One electron in LiHe₃⁸⁺, with neighbouring nuclei 0.5 bohr apart

Nuclei of charges 3, 2, 2 and 2 are fixed with the last three 0.5 bohr from the first, in a plane at 120°. In atomic units and in the continuum, an electron has h = −∇²/2 − Σ Zₖ/rₖ. Bound its lowest level E.

Final and intermediate bounds are rounded outwards (lower ones down, upper ones up), with their coefficients and those of P rounded in the safe direction and distances between nuclei down. Gaps come from the printed bounds.

1. The united atom. With kinetic shares 1/3, 2/9, 2/9, 2/9, h is an average of atoms of charge 9, so E ≥ −9²/2 = −40.5.

2. One function on each nucleus. With K = (κ² − ∇²)/2, each 1/rₖ is K/κ on e^(−κrₖ) and at most K/(2κ) on its K-orthogonal complement (Coulomb Sturmians). In K's inner product their normalized overlap is S = (1 + κd)e^(−κd) at distance d. So h's nth level is at least −κ²/2 if Σ Zₖ + λₙ ≤ 2κ, where λₙ is the nth largest eigenvalue of SₖₗZₗ.
At κ = 6.23, S is at most 0.1827 (d = 0.5) and 0.0291 (d = 0.5√3), and λ₁ is at most the largest row sum with the weights 1, 0.41, 0.41, 0.41:
nucleus 1: 3 + 2.46·0.1827 ≤ 3.450
nuclei 2, 3 and 4: 2 + (3·0.1827 + 1.64·0.0291)/0.41 ≤ 3.454
As 9 + 3.454 ≤ 2·6.23, E ≥ −6.23²/2 ≥ −19.41.

3. Sharing between pairs of nuclei. Take a charge 1 from each end of 1–2, 1–3, 1–4 and a charge 1/2 from each end of 2–3, 2–4, 3–4, and share the kinetic energy in proportion to charge. That makes h an average of diatomics h′ with charges 9/2 and 9/2. Rounding a length down only lowers the lowest level of h′ (Lieb and Simon). Let R be a diatomic's length, and r₁ and r₂ the distances to its ends. Put ξ = (r₁ + r₂)/R, η = (r₂ − r₁)/R, x = η² and ψ = (ξ + c)^σ·e^(−pξ)P(x), with σ = 9R/(2p) − 1. Then h′ψ/ψ + 2p²/R² = (GP/P − f)/(2r₁r₂), where y = 1/(ξ + c),
f = σ[2pc + σ + 1 − 2(p(c² − 1) + cσ)y + (σ − 1)(c² − 1)y²] and GP = (1 − x)(p²P − 2P′ − 4xP″) + 4xP′.
By Barta's inequality, P > 0 and GP ≥ P·max f prove that h′ is at least −2p²/R². P comes from the power series, and a polynomial is nonnegative on [0, 1] if its coefficients' running sums are.
R = 0.5, p = 1.63: σ = 4.5/3.26 − 1 ≈ 0.38037, and c = 0.9 gives f ≤ 1.642 − 0.024y + 0.045y² ≤ 1.642 for 0 < y ≤ 1/1.9. P = 1 + 0.507x + 0.075x² has GP − 1.642P = 0.0009 − 0.0003457x + 0.2290692x² − 0.1992675x³, with running sums 0.0009, 0.0005543, 0.2296235, 0.030356. So h′ ≥ −2·1.63²/0.5² ≥ −21.26.
R = 0.866, p = 2.48: σ = 7.794/4.96 − 1 ≈ 0.57137, and c = 0.896 gives f ≤ 3.438 − 0.026y + 0.049y² ≤ 3.438 for 0 < y ≤ 1/1.896. P = 1 + 1.35x + 0.46x² + 0.07x³ has GP − 3.438P = 0.0124 + 0.09134x + 0.044664x² + 0.300684x³ − 0.430528x⁴, with running sums 0.0124, 0.10374, 0.148404, 0.449088, 0.01856. So h′ ≥ −2·2.48²/0.866² ≥ −16.41.
Hence E ≥ −(2/3)·21.26 − (1/3)·16.41 = −5893/300 ≥ −19.65.

4. A trial state. Put (2 + s)e^(−s) at nucleus 1, with s = 5r. Its kinetic energy is (7/26)·5², and its potential is 5·v(s), with v = 1/s − (1/s + 33/26 + 7s/13 + s²/13)e^(−2s).
Charge 3 at the centre: v = 19/26.
Charge 6 at distance 0.5: s = 2.5 and v ≥ 0.37644.
So E ≤ (7/26)·5² − 5·(3·(19/26) + 6·0.37644) ≤ −15.52.

Result: −19.41 ≤ E ≤ −15.52. Relative to the trial state's total binding, 15.52, the gaps are 161% (united atom), 25.1% (Sturmians) and 26.6% (pairs of nuclei). A Gaussian basis gives −15.77 (uncertified), 3.64 above the lower bound and 0.25 below the upper. The nuclei repel by 18/0.5 + 12/(0.5√3) ≥ 49.85, so the total is at least 30.44, above the −9/2 of separated nuclei.

Second case. Nuclei of charges 3, 2, 2 and 2 are fixed with the last three 0.8 bohr from the first, in a plane at 120°.

1. The united atom. As in the last case.

2. One function on each nucleus.
At κ = 6.02, S is at most 0.0472 (d = 0.8) and 0.0023 (d = 0.8√3), and λ₁ is at most the largest row sum with the weights 1, 0.14, 0.14, 0.14:
nucleus 1: 3 + 0.84·0.0472 ≤ 3.040
nuclei 2, 3 and 4: 2 + (3·0.0472 + 0.56·0.0023)/0.14 ≤ 3.021
As 9 + 3.040 ≤ 2·6.02, E ≥ −6.02²/2 ≥ −18.13.

3. Sharing between pairs of nuclei. Take a charge 1 from each end of 1–2, 1–3, 1–4 and a charge 1/2 from each end of 2–3, 2–4, 3–4, and share the kinetic energy in proportion to charge. That makes h an average of diatomics h′ with charges 9/2 and 9/2. Rounding a length down only lowers the lowest level of h′ (Lieb and Simon).
R = 0.8, p = 2.33: σ = 7.2/4.66 − 1 ≈ 0.54506, and c = 0.89 gives f ≤ 3.103 + 0.052y² ≤ 3.118 for 0 < y ≤ 1/1.89. P = 1 + 1.155x + 0.347x² + 0.049x³ has GP − 3.118P = 0.0009 + 0.0061895x + 0.0015028x² + 0.2874058x³ − 0.2660161x⁴, with running sums 0.0009, 0.0070895, 0.0085923, 0.2959981, 0.029982. So h′ ≥ −2·2.33²/0.8² ≥ −16.97.
R = 1.38, p = 3.61: σ = 12.42/7.22 − 1 ≈ 0.72022, and c = 0.9 gives f ≤ 5.919 + 0.055y + 0.039y² ≤ 5.959 for 0 < y ≤ 1/1.9. P = 1 + 3.53x + 2.76x² + 0.95x³ + 0.19x⁴ has GP − 5.959P = 0.0131 − 0.004057x + 0.218443x² + 0.010849x³ + 2.643394x⁴ − 2.476099x⁵, with running sums 0.0131, 0.009043, 0.227486, 0.238335, 2.881729, 0.40563. So h′ ≥ −2·3.61²/1.38² ≥ −13.69.
Hence E ≥ −(2/3)·16.97 − (1/3)·13.69 = −4763/300 ≥ −15.88.

4. A ball around each nucleus. For any vector field F, −∇² ≥ div F − F². Take F outward, of size Z(1 − x²) with x = r/a, in disjoint balls of radius a, and zero outside. In a ball that leaves the potential −W, with W ≤ Z²(1 − x²)²/2 + 2Zx/a + Σ Zₖ/(dₖ − ax), summed over the other nuclei at distances dₖ. That sum is convex, so it lies below its chord. The resulting quartic is convex for x ≥ 0.6, and below that x² − x⁴/2 ≥ 0.82x². Outside the balls the attraction is harmonic, so it peaks on a surface, where it's below W. Hence E ≥ −max W.
Nucleus 1, a = 0.4: the chord runs from 6/0.8 = 7.5 to 6/0.4 = 15, so
W ≤ 12 + 22.5x − 9x² + 9x⁴/2 ≤ max(12 + 0.6·22.5 − 0.36·7.38, 30) = 30.
Nuclei 2, 3 and 4, a = 0.4: the chord runs from 3/0.8 + 4/1.385 ≤ 6.639 to 3/0.4 + 4/0.985 ≤ 11.57, so
W ≤ 8.639 + 14.94x − 4x² + 2x⁴ ≤ max(8.639 + 0.6·14.94 − 0.36·3.28, 21.579) ≤ 21.58.
So E ≥ −30.

5. A trial state. Put e^(−s) at nucleus 1, with s = 3.2r. Its kinetic energy is (1/2)·3.2², and its potential is 3.2·v(s), with v = 1/s − (1/s + 1)e^(−2s).
Charge 3 at the centre: v = 1.
Charge 6 at distance 0.8: s = 2.56 and v ≥ 0.38231.
So E ≤ (1/2)·3.2² − 3.2·(3 + 6·0.38231) ≤ −11.82.

Result: −15.88 ≤ E ≤ −11.82. Relative to the trial state's total binding, 11.82, the gaps are 243% (united atom), 53.4% (Sturmians), 34.3% (pairs of nuclei) and 154% (balls). A Gaussian basis gives −11.98 (uncertified). The nuclei repel by 18/0.8 + 12/(0.8√3) ≥ 31.16, so the total is at least 15.28, above the −9/2 of separated nuclei.

Third case. Nuclei of charges 3, 2, 2 and 2 are fixed with the last three 2 bohr from the first, in a plane at 120°.

1. The united atom. As in the last case.

2. A ball around each nucleus.
Nucleus 1, a = 1: the chord runs from 6/2 = 3 to 6 = 6, so
W ≤ 7.5 + 9x − 9x² + 9x⁴/2 ≤ max(7.5 + 0.6·9 − 0.36·7.38, 12) = 12.
Nuclei 2, 3 and 4, a = 1: the chord runs from 3/2 + 4/3.464 ≤ 2.655 to 3 + 4/2.464 ≤ 4.624, so
W ≤ 4.655 + 5.969x − 4x² + 2x⁴ ≤ max(4.655 + 0.6·5.969 − 0.36·3.28, 8.624) = 8.624.
So E ≥ −12.

3. A trial state. Put e^(−s) at nucleus 1, with s = 3r. Its kinetic energy is (1/2)·3², and its potential is 3·v(s), with v = 1/s − (1/s + 1)e^(−2s).
Charge 3 at the centre: v = 1.
Charge 6 at distance 2: s = 6 and v ≥ 0.16665.
So E ≤ (1/2)·3² − 3·(3 + 6·0.16665) ≤ −7.499.

Result: −12 ≤ E ≤ −7.499. Relative to the trial state's total binding, 7.499, the gaps are 440% (united atom) and 60.0% (balls). The nuclei repel by 18/2 + 12/(2√3) ≥ 12.464, so the total is at least 0.464, above the −9/2 of separated nuclei.